How much frustration a ferromagnet on a six-coordinated tetragonal net survives, J = (−0.5, −1, J₃)

Spins 1/2 sit on an infinite six-coordinated tetragonal net. Its 3D cell has four sites (A1 to A4), and A4(0,0,−1) is A4 shifted by (0,0,−1) cells. Each cell's twelve bonds form three symmetry classes:
class 1, J₁ = −0.5: A1–A2, A1–A4, A2–A3, A3–A4(0,0,−1) (making chains)
class 2, J₂ = −1: A1–A2(1,0,0), A1–A4(0,1,0), A2–A3(0,1,0), A3–A4(−1,0,−1) (making chains)
class 3, J₃ > 0: A1–A3(0,2,0), A1–A3(0,2,1), A2–A4(−2,0,0), A2–A4(−2,0,−1) (making chains)
H = Σ J Sᵢ·Sⱼ counts each bond once, with ħ = 1. Bound J₃*, the largest J₃ at which the fully polarized state is a ground state.

Bounds are rounded outwards (lower ones down, upper ones up). Gaps and percentages come from the printed bounds.

Let p₁, p₂, p₃ average the singlet projector Π = 1/4 − S·S by class. A cell's energy exceeds the polarized state's by 2p₁ + 4p₂ − 4J₃p₃. Three spins obey aΠ₁₂ + bΠ₂₃ ≥ Π₁₃/(1/a + 1/b) for a, b > 0, like conductances in series. The path A1–A4(0,1,0)–A1(0,1,0)–A2(0,1,0)–A3(0,2,0) spans a class-3 bond. Sharing each ferromagnetic coupling among that path's symmetry copies gives 1/4 to each of its two class-1 bonds and 1/2 to each of its two class-2 bonds. So J₃* ≥ 1/(2 × 4 + 2 × 2) = 1/12.

To test magnons of long wavelength, tilt the spins by small angles proportional to u = 0, −3, −4, −1 on A1, A2, A3, A4, growing by 5, 0 and 0 per cell along the axes. A bond's Π is then proportional to (Δu)², and by class Σ(Δu)² is 2 × 1² + 2 × 3² = 20, 2 × 1² + 2 × 2² = 10 and 2 × 4² + 2 × 8² = 160. So J₃* ≤ (0.5 × 20 + 10)/160 = 1/8 = 0.125.

A search for compact bound states of two, three or four magnons found none that beats one magnon.

Spread the coefficients of 2p₁ + 4p₂ − 4J₃p₃ over a cluster to make an operator W, perhaps with added terms whose weights cancel over equivalent places. If W ≥ 0, then summing its symmetry copies shows that no state lies below the polarized one, so J₃* ≥ J₃. Here are six of 50 clusters tried with tuned weights, each the best trade-off of bound and simplicity in its size range, except V, picked as a weaker contrast:
I, a pentagon with two of its 20 neighbours: A1, A2, A3(0,1,0), A1(0,−1,0), A4, A2(1,0,0), A1(−1,0,0)
II, a hexagon with three of its 24 neighbours: A1, A2(1,0,0), A4(−1,0,0), A2(1,0,1), A3(1,1,1), A4(0,1,0), A4, A3(0,0,1), A3(0,1,1)
III, a hexagon with five of its 24 neighbours: A1, A2, A3, A4(0,0,−1), A2(2,0,0), A4, A1(0,−1,0), A3(0,1,0), A2(1,0,0), A4(−1,0,−1), A1(1,0,0)
IV, a hexagon with seven of its 24 neighbours: A1, A2, A3, A4(0,0,−1), A2(2,0,0), A4, A1(0,−1,0), A3(0,1,0), A2(1,0,0), A3(1,0,0), A4(−1,0,−1), A1(1,0,0), A1(0,−1,−1)
V, a pentagon with eight of its 20 neighbours: A1, A2, A3(0,1,0), A1(0,−1,0), A4, A3(0,1,1), A4(0,1,0), A3, A2(0,−1,0), A2(0,1,0), A3(0,2,0), A2(1,0,0), A1(−1,0,0)
VI, a hexagon with eight of its 24 neighbours: A1, A2, A3, A4(0,0,−1), A2(2,0,0), A4, A1(0,−1,0), A3(0,1,0), A2(1,0,0), A3(1,0,0), A4(−1,0,−1), A1(1,0,0), A1(0,−1,−1), A2(0,−1,0)
The table has the best J₃ at which a search by Newton's method certified each, to 0.001, with the number of free weights in brackets.
cluster | sites | equal weights | tuned weights | added pair terms | added four-site terms | gap relative to 0.125 | seconds
I | 7 | 0.062 | 0.083 (4) | 0.110 (7) | 0.110 (10) | 12% | 0.3
II | 9 | 0.044 | 0.083 (7) | 0.113 (18) | 0.114 (36) | 8.8% | 3
III | 11 | 0.051 | 0.095 (11) | 0.119 (29) | not run | 4.8% | 6
IV | 13 | 0.081 | 0.114 (15) | 0.120 (45) | not run | 4.0% | 30
V | 13 | 0.068 | 0.083 (13) | 0.119 (42) | not run | 4.8% | 28
VI | 14 | 0.072 | 0.115 (17) | 0.120 (55) | not run | 4.0% | 48

At J₃ = 0.095, number the sites of III from 1 to 11 and share out these weights evenly:
Π, class 1, total 2: 0.621 over 1–2; 0.62 over 1–6; 0.379 over 2–3; 0.001 over 3–4; 0.379 over 9–11
Π, class 2, total 4: 1.141 over 1–9; 0.62 over 2–8; 0.808 over 3–10; 0.809 over 5–11; 0.622 over 6–7
Π, class 3, total −0.38: 0 over 4–5; −0.138 over 5–6; −0.105 over 7–8; −0.137 over 9–10
Interval Cholesky factorization proves W ≥ 0.00020 outside the polarized multiplet, where it vanishes, so J₃* ≥ 0.095.

The best lower bound is the table's entry for IV with added pair terms, whose certificate isn't printed. So 0.120 ≤ J₃* ≤ 0.125. Cluster IV closes 88% of the distance from 1/12 to 0.125. No state tried beats the single magnon's 0.125, but the bounds leave room for one.